Anticommuting sets for the transverse-field Ising model on an open chain of six sites

Each site has a spin ½ with Pauli matrices X, Y, Z, and a string is a product of these. Enclose the lowest eigenvalue E₀ of
  (a) H = 2Z₁Z₂ + Z₂Z₃ + Z₃Z₄ + Z₄Z₅ + 2Z₅Z₆ − 2X₁ − X₂ − X₃ − X₄ − X₅ − 2X₆
  (b) H = 2Z₁Z₂ + 2Z₂Z₃ + 3Z₃Z₄ + 2Z₄Z₅ + 2Z₅Z₆ − X₁ − X₂ − 2X₃ − 2X₄ − X₅ − X₆

Bounds are rounded outwards (lower ones down, upper ones up). Percentages come from the rounded numbers as printed.

(a) Giving each term its own lowest eigenvalue, E₀ ≥ −15. These terms anticommute:
  Z₁Z₂ with X₁, X₂
  Z₂Z₃ with X₂, X₃
  Z₃Z₄ with X₃, X₄
  Z₄Z₅ with X₄, X₅
  Z₅Z₆ with X₅, X₆
A sum Σ aP of mutually anticommuting strings squares to Σ a², so it is at least −√(Σ a²). Splitting the terms into such groups,
  −2X₁ + 2Z₁Z₂ ≥ −√(4 + 4) = −2√2
  −X₃ + Z₂Z₃ ≥ −√(1 + 1) = −√2
  −X₄ + Z₃Z₄ ≥ −√(1 + 1) = −√2
  −X₅ + Z₄Z₅ ≥ −√(1 + 1) = −√2
  −2X₆ + 2Z₅Z₆ ≥ −√(4 + 4) = −2√2
  −X₂ ≥ −1
and E₀ ≥ −1 − 7√2 ≥ −10.8995.

Putting a = ⟨P⟩ gives Σ⟨P⟩² ≤ 1 on any such set. These inequalities can be added with weights, even where the sets overlap. The weighted sets
  4 × {Z₁Z₂, X₁}
  1 × {Z₁Z₂, X₂}
  1 × {Z₂Z₃, X₂}
  1 × {Z₂Z₃, X₃}
  1 × {Z₃Z₄, X₃}
  1 × {Z₃Z₄, X₄}
  1 × {Z₄Z₅, X₄}
  1 × {Z₄Z₅, X₅}
  1 × {Z₅Z₆, X₅}
  4 × {Z₅Z₆, X₆}
add up to 5⟨Z₁Z₂⟩² + 2⟨Z₂Z₃⟩² + 2⟨Z₃Z₄⟩² + 2⟨Z₄Z₅⟩² + 5⟨Z₅Z₆⟩² + 4⟨X₁⟩² + 2⟨X₂⟩² + 2⟨X₃⟩² + 2⟨X₄⟩² + 2⟨X₅⟩² + 4⟨X₆⟩² ≤ 16. By Cauchy–Schwarz, with each squared coupling divided by its coefficient in that sum,
  ⟨H⟩² ≤ 16·(4/5 + 1/2 + 1/2 + 1/2 + 4/5 + 4/4 + 1/2 + 1/2 + 1/2 + 1/2 + 4/4) = 568/5,
so E₀ ≥ −10.6584.

For an upper bound, take these blocks side by side (unnormalized, with Z = 1 on ↑):
  2|↑↑↑⟩ + |↑↑↓⟩ + 7|↑↓↑⟩ + 2|↑↓↓⟩ + 3|↓↑↑⟩ + 2|↓↑↓⟩ + 3|↓↓↑⟩ + |↓↓↓⟩ on sites 1, 2 and 3, with ⟨X₁⟩ = 62/81, ⟨X₂⟩ = 2/3, ⟨X₃⟩ = 50/81, ⟨Z₃⟩ = 61/81, ⟨Z₁Z₂⟩ = −17/27, ⟨Z₂Z₃⟩ = −5/9
  |↑↑↑⟩ + 2|↑↑↓⟩ + 2|↑↓↑⟩ + |↑↓↓⟩ + 3|↓↑↑⟩ + 7|↓↑↓⟩ + 3|↓↓↑⟩ + 2|↓↓↓⟩ on sites 4, 5 and 6, with ⟨X₄⟩ = 50/81, ⟨Z₄⟩ = −61/81, ⟨X₅⟩ = 2/3, ⟨X₆⟩ = 62/81, ⟨Z₄Z₅⟩ = −5/9, ⟨Z₅Z₆⟩ = −17/27
A term's mean is the product of its parts' means in the blocks. This gives ⟨H⟩ = 2·(−17/27) − 5/9 + (61/81)·(−61/81) − 5/9 + 2·(−17/27) − 2·(62/81) − 2/3 − 50/81 − 50/81 − 2/3 − 2·(62/81) ≤ −9.8263.

Hence −10.6584 ≤ E₀ ≤ −9.8263, a gap of 8.5% of the trial energy's depth below the spectrum's mean (at 0). Numerically (uncertified) E₀ ≈ −10.0531, so the lower bound has 73% of the slack. In the numerical ground state the sets have Σ⟨P⟩² ≈ 0.99, 0.81, 0.79, 0.83, 0.83, 0.83, 0.83, 0.79, 0.81, 0.99. Equality in the bound would need, among other things, ⟨Z₂Z₃⟩ ≈ −0.75, ⟨Z₄Z₅⟩ ≈ −0.75 and ⟨Z₃Z₄⟩ ≈ −0.75, where that state has −0.57, −0.57 and −0.57.

(b) Term by term, E₀ ≥ −19. Grouping the terms,
  −X₂ + 2Z₁Z₂ ≥ −√(1 + 4) = −√5
  −2X₃ + 2Z₂Z₃ ≥ −√(4 + 4) = −2√2
  −2X₄ + 3Z₃Z₄ ≥ −√(4 + 9) = −√13
  −X₅ + 2Z₄Z₅ ≥ −√(1 + 4) = −√5
  −X₆ + 2Z₅Z₆ ≥ −√(1 + 4) = −√5
  −X₁ ≥ −1
and E₀ ≥ −1 − 2√2 − 3√5 − √13 ≥ −14.1422.

The weighted sets
  2 × {Z₁Z₂, X₁}
  1 × {Z₁Z₂, X₂}
  1 × {Z₂Z₃, X₂}
  2 × {Z₂Z₃, X₃}
  2 × {Z₃Z₄, X₃}
  2 × {Z₃Z₄, X₄}
  2 × {Z₄Z₅, X₄}
  1 × {Z₄Z₅, X₅}
  1 × {Z₅Z₆, X₅}
  2 × {Z₅Z₆, X₆}
add up to 3⟨Z₁Z₂⟩² + 3⟨Z₂Z₃⟩² + 4⟨Z₃Z₄⟩² + 3⟨Z₄Z₅⟩² + 3⟨Z₅Z₆⟩² + 2⟨X₁⟩² + 2⟨X₂⟩² + 4⟨X₃⟩² + 4⟨X₄⟩² + 2⟨X₅⟩² + 2⟨X₆⟩² ≤ 16. By Cauchy–Schwarz,
  ⟨H⟩² ≤ 16·(4/3 + 4/3 + 9/4 + 4/3 + 4/3 + 1/2 + 1/2 + 4/4 + 4/4 + 1/2 + 1/2) = 556/3,
so E₀ ≥ −13.6138.

For an upper bound, take these blocks side by side:
  |↑⟩ + 4|↓⟩ on site 1, with ⟨X₁⟩ = 8/17, ⟨Z₁⟩ = −15/17
  6|↑⟩ + |↓⟩ on site 2, with ⟨X₂⟩ = 12/37, ⟨Z₂⟩ = 35/37
  |↑⟩ + 5|↓⟩ on site 3, with ⟨X₃⟩ = 5/13, ⟨Z₃⟩ = −12/13
  5|↑⟩ + |↓⟩ on site 4, with ⟨X₄⟩ = 5/13, ⟨Z₄⟩ = 12/13
  |↑⟩ + 6|↓⟩ on site 5, with ⟨X₅⟩ = 12/37, ⟨Z₅⟩ = −35/37
  4|↑⟩ + |↓⟩ on site 6, with ⟨X₆⟩ = 8/17, ⟨Z₆⟩ = 15/17
This gives ⟨H⟩ = 2·(−15/17)·(35/37) + 2·(35/37)·(−12/13) + 3·(−12/13)·(12/13) + 2·(12/13)·(−35/37) + 2·(−35/37)·(15/17) − 8/17 − 12/37 − 2·(5/13) − 2·(5/13) − 12/37 − 8/17 ≤ −12.5158.

Hence −13.6138 ≤ E₀ ≤ −12.5158, a gap of 8.8% of the trial energy's depth below the spectrum's mean (at 0). Numerically E₀ ≈ −12.6653, so the lower bound has 86% of the slack. In the ground state the sets have Σ⟨P⟩² ≈ 0.96, 0.81, 0.82, 0.89, 0.87, 0.87, 0.89, 0.82, 0.81, 0.96. Equality in the bound would need, among other things, ⟨X₃⟩ ≈ 0.59, ⟨X₄⟩ ≈ 0.59 and ⟨X₂⟩ ≈ 0.59, where that state has 0.46, 0.46 and 0.37.